Cutting an open sawtooth chain of 4 triangles into fragments: lower bounds in the Hubbard model

The nine sites have one orbital each, and the 12 bonds are 1–2–3–4–5, 1–6, 2–6, 2–7, 3–7, 3–8, 4–8, 4–9 and 5–9. The Hamiltonian is H = −t Σ hᵢⱼ + U Σ nᵢ↑nᵢ↓, where hᵢⱼ = Σσ (c†ᵢσ cⱼσ + h.c.) hops along a bond. Here t = 1 and U = 8, so energies are in units of t.

We bound E₀, the lowest energy of this finite lattice model with 11 electrons, using interacting pieces of at most five sites.

Bounds are rounded outwards (lower ones down, upper ones up). Gaps and percentages come from the printed numbers.

From above, the best determinant found, with Sᶻ = 3/2, gives 10.756 and a Lanczos vector of spin 1/2 over 10,584 determinants gives E₀ ≤ 9.800, with a hopping energy of −7.21. For a lower bound, put xᵢ = nᵢ − 1 and qᵢ = xᵢ²/2. Since Σxᵢ = 2, the on-site terms equal 8Σqᵢ + 8, and any multiple μ(Σxᵢ − 2) can be subtracted. If H is cut into pieces, E₀ is at least the sum of their lowest eigenvalues, each taken over all electron numbers N and spins S (Anderson's bound).

Start with the triangles. Each term is shared equally among those of the four pieces that contain it. Here μ = 3, which leaves a constant of 14. Like pieces share a row.

piece | how many | N, S | energy ≥
−(h₁₂ + h₁₆ + h₂₆) + 8(q₁ + q₆) + 4q₂ − 3(x₁ + x₆) − (3/2)x₂ | 2 | 4, 1 | −1.187
−(h₂₃ + h₂₇ + h₃₇) + 4(q₂ + q₃) + 8q₇ − (3/2)(x₂ + x₃) − 3x₇ | 2 | 4, 1 | −1.351

So E₀ ≥ 14 − 2×1.187 − 2×1.351 = 8.924. The pieces' ground states disagree: ⟨q₂⟩ is 0.184 in {2, 3, 7} but 0.206 in {1, 2, 6} (the symmetry-averaged trial state has 0.167). Moving a little of a term to the piece where it contributes the higher energy raises the sum.

The next table tunes the shares, then adds a free-electron piece that spans the whole graph (its minimum is −Σ|one-electron levels|), and then lets overlapping pieces trade terms Sᵢ·Sⱼ, xᵢxⱼ and longer hops that cancel in the sum. Each entry has its own tuned μ. A piece that lies inside a larger one is dropped.

pieces | how many | sites in each | equal | tuned | free piece | trades | gap/hopping energy | seconds
bonds | 12 | 2 | 3.231 | 3.483 | 6.979 | 6.979 | 39% | 0.4
stars (a site and its neighbours) | 3 | 5 | 9.145 | 9.513 | 9.513 | 9.588 | 2.9% | 1.4
connected triples | 16 | 3 | 6.045 | 9.118 | 9.118 | 9.118 | 9.5% | 1.4
triangles | 4 | 3 | 9.108 | 9.118 | 9.118 | 9.118 | 9.5% | 0.2
connected sets of four | 20 | 4 | 7.252 | 9.178 | 9.179 | 9.329 | 6.5% | 3.0

For the stars, the three steps remove 56%, 0% and 11% of the equal shares' gap.

Here is a whole certificate on the stars, with the shares from the column “trades” rounded. Here μ = 3.53, which leaves a constant of 15.06. One piece is left with no terms. Copies are images under the symmetries of H. A piece's slack is its mean in the symmetry-averaged trial state less its bound.

piece | copies | N, S | energy ≥ | slack
−(h₁₂ + h₁₆ + h₂₆) − 0.48h₂₃ − 0.5h₂₇ − 0.33h₃₇ + 8(q₁ + q₆) + 6.87q₂ + 1.08q₃ + 3.8q₇ − 3.53(x₁ + x₆) − 3.04x₂ − 0.74x₃ − 1.97x₇ + 0.33x₂x₃ + 0.89x₂x₇ − 0.36x₃x₇ + 0.01S₂·S₃ − 0.18S₂·S₇ + 0.21S₃·S₇ | 2 | 6, 1 | −2.071 | 0.064
−0.52(h₂₃ + h₃₄) − 0.5(h₂₇ + h₄₈) − 0.67(h₃₇ + h₃₈) + 1.13(q₂ + q₄) + 5.84q₃ + 4.2(q₇ + q₈) − 0.49(x₂ + x₄) − 2.05x₃ − 1.56(x₇ + x₈) − 0.33(x₂x₃ + x₃x₄) − 0.89(x₂x₇ + x₄x₈) + 0.36(x₃x₇ + x₃x₈) − 0.01(S₂·S₃ + S₃·S₄) + 0.18(S₂·S₇ + S₄·S₈) − 0.21(S₃·S₇ + S₃·S₈) | 1 | 6, 1 | −1.338 | 0.091

So E₀ ≥ 15.06 − 2×2.071 − 1.338 = 9.580. The slacks of all copies add up to 0.219, which is this certificate's gap up to rounding, and 58% of that lies in the piece on {1, 2, 3, 6, 7} and its image. The best entry in the table of all the cuts gives 9.588 ≤ E₀ ≤ 9.800.